Bazley against Temple for masses 1.2, 1 and ∞ and charges −1, −1 and 4

In the 3D continuum (ħ = 1), three particles with masses 1.2, 1 and ∞ and charges −1, −1 and 4 have
H = 5p₁²/12 + p₂²/2 + 1/r₁₂ − 4/r₁₃ − 4/r₂₃.
E is the bottom of the spectrum, with particle 3 fixed.

Final and intermediate bounds are rounded outwards (lower ones down, upper ones up). Gaps come from the printed bounds.

1. Bazley's projection. Without 1/r₁₂ the ground state is exp(−4.8r₁₃ − 4r₂₃), at −9.6 − 8 = −17.6, and the next level is 6 higher. That alone gives E ≥ −17.6. The bare ground state has ⟨r₁₂⟩ = 3/9.6 + 3/8 − (3·4.8² + 7·4.8·4 + 3·4²)/(2·8.8³) ≤ 0.5030, so by Cauchy–Schwarz 1/r₁₂ is at least 1/0.5030 times its projector. That lifts this one state and leaves the next level where it is.
E ≥ −17.6 + min(1/0.5030, 6) ≥ −15.612. It also shows that H's second level is at least −11.6.

2. Unscreened exponents. For ψ = exp(−4.8r₁₃ − 4r₂₃),
Hψ/ψ = −17.6 + 1/r₁₂.
1/r₁₃ has mean and standard deviation 4.8, and 1/r₂₃ has 4, independently. Particle 2's cloud has the potential 1/r − (4 + 1/r)e^(−8r), and ⟨1/r₁₂²⟩ = ∫k dk/((1 + k²/92.16)(1 + k²/64))².
⟨1/r₁₂⟩ = 4.8·4·(4.8² + 3·4.8·4 + 4²)/8.8³ ≈ 2.722765
⟨1/r₁₂²⟩ = 2·19.2²·39.04/7.04² − 8·19.2⁴·ln(4.8/4)/7.04³ ≈ 12.67321, so Var(1/r₁₂) ≈ 5.2598
⟨1/(r₁₂r₁₃)⟩ = 4.8²·4·12.8/8.8² ≈ 15.23306, so their covariance is about 2.1638
⟨1/(r₁₂r₂₃)⟩ = 4²·4.8·13.6/8.8² ≈ 13.48760, so their covariance is about 2.5965
H's mean is −17.6 + 2.722765, between −14.878 and −14.877, so E ≤ −14.877. Its variance, about 5.2598, is at most 5.260.
Temple's inequality, mean − variance/(second level − mean), gives E ≥ −14.878 − 5.260/(14.877 − 11.6) ≥ −16.484.

3. Screened exponents. For ψ = exp(−4.5r₁₃ − 3.6r₂₃),
Hψ/ψ = −14.9175 − 0.25/r₁₃ − 0.4/r₂₃ + 1/r₁₂.
1/r₁₃ has mean and standard deviation 4.5, and 1/r₂₃ has 3.6, independently.
⟨1/r₁₂⟩ = 4.5·3.6·(4.5² + 3·4.5·3.6 + 3.6²)/8.1³ ≈ 2.49383
⟨1/r₁₂²⟩ = 2·16.2²·33.21/7.29² − 8·16.2⁴·ln(4.5/3.6)/7.29³ ≈ 10.6403, so Var(1/r₁₂) ≈ 4.4211
⟨1/(r₁₂r₁₃)⟩ = 4.5²·3.6·11.7/8.1² = 13, so their covariance is about 1.7778
⟨1/(r₁₂r₂₃)⟩ = 3.6²·4.5·12.6/8.1² = 11.2, so their covariance is about 2.2222
H's mean is −14.9175 − 0.25·4.5 − 0.4·3.6 + 2.49383, between −14.989 and −14.988, so E ≤ −14.988. Its variance, about (0.25·4.5)² + (0.4·3.6)² + 4.4211 − 0.5·1.7778 − 0.8·2.2222, is at most 5.094.
Temple's inequality gives E ≥ −14.989 − 5.094/(14.988 − 11.6) ≥ −16.493.

4. Retuned exponents, aimed at Temple's bound. For ψ = exp(−4.7r₁₃ − 3.8r₂₃),
Hψ/ψ = −19709/1200 − 1/(12r₁₃) − 0.2/r₂₃ + 1/r₁₂.
1/r₁₃ has mean and standard deviation 4.7, and 1/r₂₃ has 3.8, independently.
⟨1/r₁₂⟩ = 4.7·3.8·(4.7² + 3·4.7·3.8 + 3.8²)/8.5³ ≈ 2.620581
⟨1/r₁₂²⟩ = 2·17.86²·36.53/7.65² − 8·17.86⁴·ln(4.7/3.8)/7.65³ ≈ 11.74674, so Var(1/r₁₂) ≈ 4.8793
⟨1/(r₁₂r₁₃)⟩ = 4.7²·3.8·12.3/8.5² ≈ 14.29047, so their covariance is about 1.9737
⟨1/(r₁₂r₂₃)⟩ = 3.8²·4.7·13.2/8.5² ≈ 12.39941, so their covariance is about 2.4412
H's mean is −19709/1200 − (1/12)·4.7 − 0.2·3.8 + 2.620581, between −14.956 and −14.955, so E ≤ −14.955. Its variance, about ((1/12)·4.7)² + (0.2·3.8)² + 4.8793 − (1/6)·1.9737 − 0.4·2.4412, is at most 4.305.
Temple's inequality gives E ≥ −14.956 − 4.305/(14.955 − 11.6) ≥ −16.240.

Result: −15.612 ≤ E ≤ −14.988. Relative to the trial state's total binding, 14.988, the gaps are 17.4% (no repulsion), 4.2% (Bazley), 10.0% (Temple, unscreened exponents), 10.0% (Temple, screened exponents) and 8.4% (Temple, retuned exponents). A large basis gives −15.050 (uncertified), 0.562 above the lower bound and 0.062 below the upper. By Eckart's inequality, the ground state's weight in exp(−4.5r₁₃ − 3.6r₂₃) is at least (14.988 − 11.6)/(15.612 − 11.6) ≥ 0.84.

Second case. Three particles with masses 1.2, 1 and ∞ and charges −3/4, −1 and 4 have
H = 5p₁²/12 + p₂²/2 + 3/(4r₁₂) − 3/r₁₃ − 4/r₂₃.

1. Bazley's projection. Without 3/(4r₁₂) the ground state is exp(−3.6r₁₃ − 4r₂₃), at −5.4 − 8 = −13.4, and the next level is 4.05 higher. That alone gives E ≥ −13.4. The bare ground state has ⟨r₁₂⟩ = 3/7.2 + 3/8 − (3·3.6² + 7·3.6·4 + 3·4²)/(2·7.6³) ≤ 0.5779, so by Cauchy–Schwarz 3/(4r₁₂) is at least (3/4)/0.5779 times its projector.
E ≥ −13.4 + min((3/4)/0.5779, 4.05) ≥ −12.103. It also shows that H's second level is at least −9.35.

2. Unscreened exponents. For ψ = exp(−3.6r₁₃ − 4r₂₃),
Hψ/ψ = −13.4 + 3/(4r₁₂).
1/r₁₃ has mean and standard deviation 3.6, and 1/r₂₃ has 4, independently. Particle 2's cloud has the potential 1/r − (4 + 1/r)e^(−8r), and ⟨1/r₁₂²⟩ = ∫k dk/((1 + k²/51.84)(1 + k²/64))².
⟨1/r₁₂⟩ = 3.6·4·(3.6² + 3·3.6·4 + 4²)/7.6³ ≈ 2.367109
⟨1/r₁₂²⟩ = 2·14.4²·28.96/3.04² − 8·14.4⁴·ln(4/3.6)/3.04³ ≈ 9.568101, so Var(1/r₁₂) ≈ 3.9649
⟨1/(r₁₂r₁₃)⟩ = 3.6²·4·11.6/7.6² ≈ 10.41108, so their covariance is about 1.8895
⟨1/(r₁₂r₂₃)⟩ = 4²·3.6·11.2/7.6² ≈ 11.16898, so their covariance is about 1.7005
H's mean is −13.4 + (3/4)·2.367109, between −11.625 and −11.624, so E ≤ −11.624. Its variance, about (9/16)·3.9649, is at most 2.231.
Temple's inequality, mean − variance/(second level − mean), gives E ≥ −11.625 − 2.231/(11.624 − 9.35) ≥ −12.607.

3. Screened exponents. For ψ = exp(−3.3r₁₃ − 3.8r₂₃),
Hψ/ψ = −11.7575 − 0.25/r₁₃ − 0.2/r₂₃ + 3/(4r₁₂).
1/r₁₃ has mean and standard deviation 3.3, and 1/r₂₃ has 3.8, independently.
⟨1/r₁₂⟩ = 3.3·3.8·(3.3² + 3·3.3·3.8 + 3.8²)/7.1³ ≈ 2.20556
⟨1/r₁₂²⟩ = 2·12.54²·25.33/3.55² − 8·12.54⁴·ln(3.8/3.3)/3.55³ ≈ 8.31028, so Var(1/r₁₂) ≈ 3.4458
⟨1/(r₁₂r₁₃)⟩ = 3.3²·3.8·10.9/7.1² ≈ 8.94790, so their covariance is about 1.6696
⟨1/(r₁₂r₂₃)⟩ = 3.8²·3.3·10.4/7.1² ≈ 9.83100, so their covariance is about 1.4499
H's mean is −11.7575 − 0.25·3.3 − 0.2·3.8 + (3/4)·2.20556, between −11.689 and −11.688, so E ≤ −11.688. Its variance, about (0.25·3.3)² + (0.2·3.8)² + (9/16)·3.4458 − 0.375·1.6696 − 0.3·1.4499, is at most 2.136.
Temple's inequality gives E ≥ −11.689 − 2.136/(11.688 − 9.35) ≥ −12.603.

4. Retuned exponents, aimed at Temple's bound. For ψ = exp(−3.44r₁₃ − 3.9r₂₃),
Hψ/ψ = −37607/3000 − 2/(15r₁₃) − 0.1/r₂₃ + 3/(4r₁₂).
1/r₁₃ has mean and standard deviation 3.44, and 1/r₂₃ has 3.9, independently.
⟨1/r₁₂⟩ = 3.44·3.9·(3.44² + 3·3.44·3.9 + 3.9²)/7.34³ ≈ 2.28295
⟨1/r₁₂²⟩ = 2·13.416²·27.0436/3.3764² − 8·13.416⁴·ln(3.9/3.44)/3.3764³ ≈ 8.90187, so Var(1/r₁₂) ≈ 3.6900
⟨1/(r₁₂r₁₃)⟩ = 3.44²·3.9·11.24/7.34² ≈ 9.62843, so their covariance is about 1.7751
⟨1/(r₁₂r₂₃)⟩ = 3.9²·3.44·10.78/7.34² ≈ 10.4692, so their covariance is about 1.5657
H's mean is −37607/3000 − (2/15)·3.44 − 0.1·3.9 + (3/4)·2.28295, between −11.673 and −11.672, so E ≤ −11.672. Its variance, about ((2/15)·3.44)² + (0.1·3.9)² + (9/16)·3.6900 − 0.2·1.7751 − 0.15·1.5657, is at most 1.849.
Temple's inequality gives E ≥ −11.673 − 1.849/(11.672 − 9.35) ≥ −12.470.

Result: −12.103 ≤ E ≤ −11.688. Relative to the trial state's total binding, 11.688, the gaps are 14.6% (no repulsion), 3.6% (Bazley), 7.9% (Temple, unscreened exponents), 7.8% (Temple, screened exponents) and 6.7% (Temple, retuned exponents). A large basis gives −11.724 (uncertified). By Eckart's inequality, the ground state's weight in exp(−3.3r₁₃ − 3.8r₂₃) is at least (11.688 − 9.35)/(12.103 − 9.35) ≥ 0.84.

Third case. Three particles with masses 1.2, 1 and ∞ and charges −3/2, −1 and 4 have
H = 5p₁²/12 + p₂²/2 + 3/(2r₁₂) − 6/r₁₃ − 4/r₂₃.

1. Bazley's projection. Without 3/(2r₁₂) the ground state is exp(−7.2r₁₃ − 4r₂₃), at −21.6 − 8 = −29.6, and the next level is 6 higher. That alone gives E ≥ −29.6. The bare ground state has ⟨r₁₂⟩ = 3/14.4 + 3/8 − (3·7.2² + 7·7.2·4 + 3·4²)/(2·11.2³) ≤ 0.4392, so by Cauchy–Schwarz 3/(2r₁₂) is at least (3/2)/0.4392 times its projector.
E ≥ −29.6 + min((3/2)/0.4392, 6) = −23959/915 ≥ −26.185. It also shows that H's second level is at least −23.6.

2. Unscreened exponents. For ψ = exp(−7.2r₁₃ − 4r₂₃),
Hψ/ψ = −29.6 + 3/(2r₁₂).
1/r₁₃ has mean and standard deviation 7.2, and 1/r₂₃ has 4, independently. Particle 2's cloud has the potential 1/r − (4 + 1/r)e^(−8r), and ⟨1/r₁₂²⟩ = ∫k dk/((1 + k²/207.36)(1 + k²/64))².
⟨1/r₁₂⟩ = 7.2·4·(7.2² + 3·7.2·4 + 4²)/11.2³ ≈ 3.161808
⟨1/r₁₂²⟩ = 2·28.8²·67.84/35.84² − 8·28.8⁴·ln(7.2/4)/35.84³ ≈ 17.34132, so Var(1/r₁₂) ≈ 7.3443
⟨1/(r₁₂r₁₃)⟩ = 7.2²·4·15.2/11.2² ≈ 25.12653, so their covariance is about 2.3615
⟨1/(r₁₂r₂₃)⟩ = 4²·7.2·18.4/11.2² ≈ 16.89796, so their covariance is about 4.2507
H's mean is −29.6 + (3/2)·3.161808, between −24.858 and −24.857, so E ≤ −24.857. Its variance, about (9/4)·7.3443, is at most 16.53.
Temple's inequality, mean − variance/(second level − mean), gives E ≥ −24.858 − 16.53/(24.857 − 23.6) ≥ −38.009.

3. Screened exponents. For ψ = exp(−7r₁₃ − 3r₂₃),
Hψ/ψ = −299/12 − 1/(6r₁₃) − 1/r₂₃ + 3/(2r₁₂).
1/r₁₃ has mean and standard deviation 7, and 1/r₂₃ has 3, independently.
⟨1/r₁₂⟩ = 7·3·(7² + 3·7·3 + 3²)/10³ = 2.541
⟨1/r₁₂²⟩ = 2·21²·58/40² − 8·21⁴·ln(7/3)/40³ ≈ 11.3746, so Var(1/r₁₂) ≈ 4.9179
⟨1/(r₁₂r₁₃)⟩ = 7²·3·13/10² = 19.11, so their covariance is about 1.323
⟨1/(r₁₂r₂₃)⟩ = 3²·7·17/10² = 10.71, so their covariance is about 3.087
H's mean is −299/12 − (1/6)·7 − 3 + (3/2)·2.541, between −25.272 and −25.271, so E ≤ −25.271. Its variance, about ((1/6)·7)² + (3)² + (9/4)·4.9179 − 0.5·1.323 − 3·3.087, is at most 11.51.
Temple's inequality gives E ≥ −25.272 − 11.51/(25.271 − 23.6) ≥ −32.161.

4. Retuned exponents, aimed at Temple's bound. For ψ = exp(−7.14r₁₃ − 3.1r₂₃),
Hψ/ψ = −26.0465 − 0.05/r₁₃ − 0.9/r₂₃ + 3/(2r₁₂).
1/r₁₃ has mean and standard deviation 7.14, and 1/r₂₃ has 3.1, independently.
⟨1/r₁₂⟩ = 7.14·3.1·(7.14² + 3·7.14·3.1 + 3.1²)/10.24³ ≈ 2.617791
⟨1/r₁₂²⟩ = 2·22.134²·60.5896/41.3696² − 8·22.134⁴·ln(7.14/3.1)/41.3696³ ≈ 12.06218, so Var(1/r₁₂) ≈ 5.2094
⟨1/(r₁₂r₁₃)⟩ = 7.14²·3.1·13.34/10.24² ≈ 20.10546, so their covariance is about 1.4144
⟨1/(r₁₂r₂₃)⟩ = 3.1²·7.14·17.38/10.24² ≈ 11.37291, so their covariance is about 3.2578
H's mean is −26.0465 − 0.05·7.14 − 0.9·3.1 + (3/2)·2.617791, between −25.267 and −25.266, so E ≤ −25.266. Its variance, about (0.05·7.14)² + (0.9·3.1)² + (9/4)·5.2094 − 0.15·1.4144 − 2.7·3.2578, is at most 10.63.
Temple's inequality gives E ≥ −25.267 − 10.63/(25.266 − 23.6) ≥ −31.648.

Result: −26.185 ≤ E ≤ −25.271. Relative to the trial state's total binding, 25.271, the gaps are 17.1% (no repulsion), 3.6% (Bazley), 50.4% (Temple, unscreened exponents), 27.3% (Temple, screened exponents) and 25.2% (Temple, retuned exponents). A large basis gives −25.362 (uncertified). By Eckart's inequality, the ground state's weight in exp(−7r₁₃ − 3r₂₃) is at least (25.271 − 23.6)/(26.185 − 23.6) ≥ 0.64.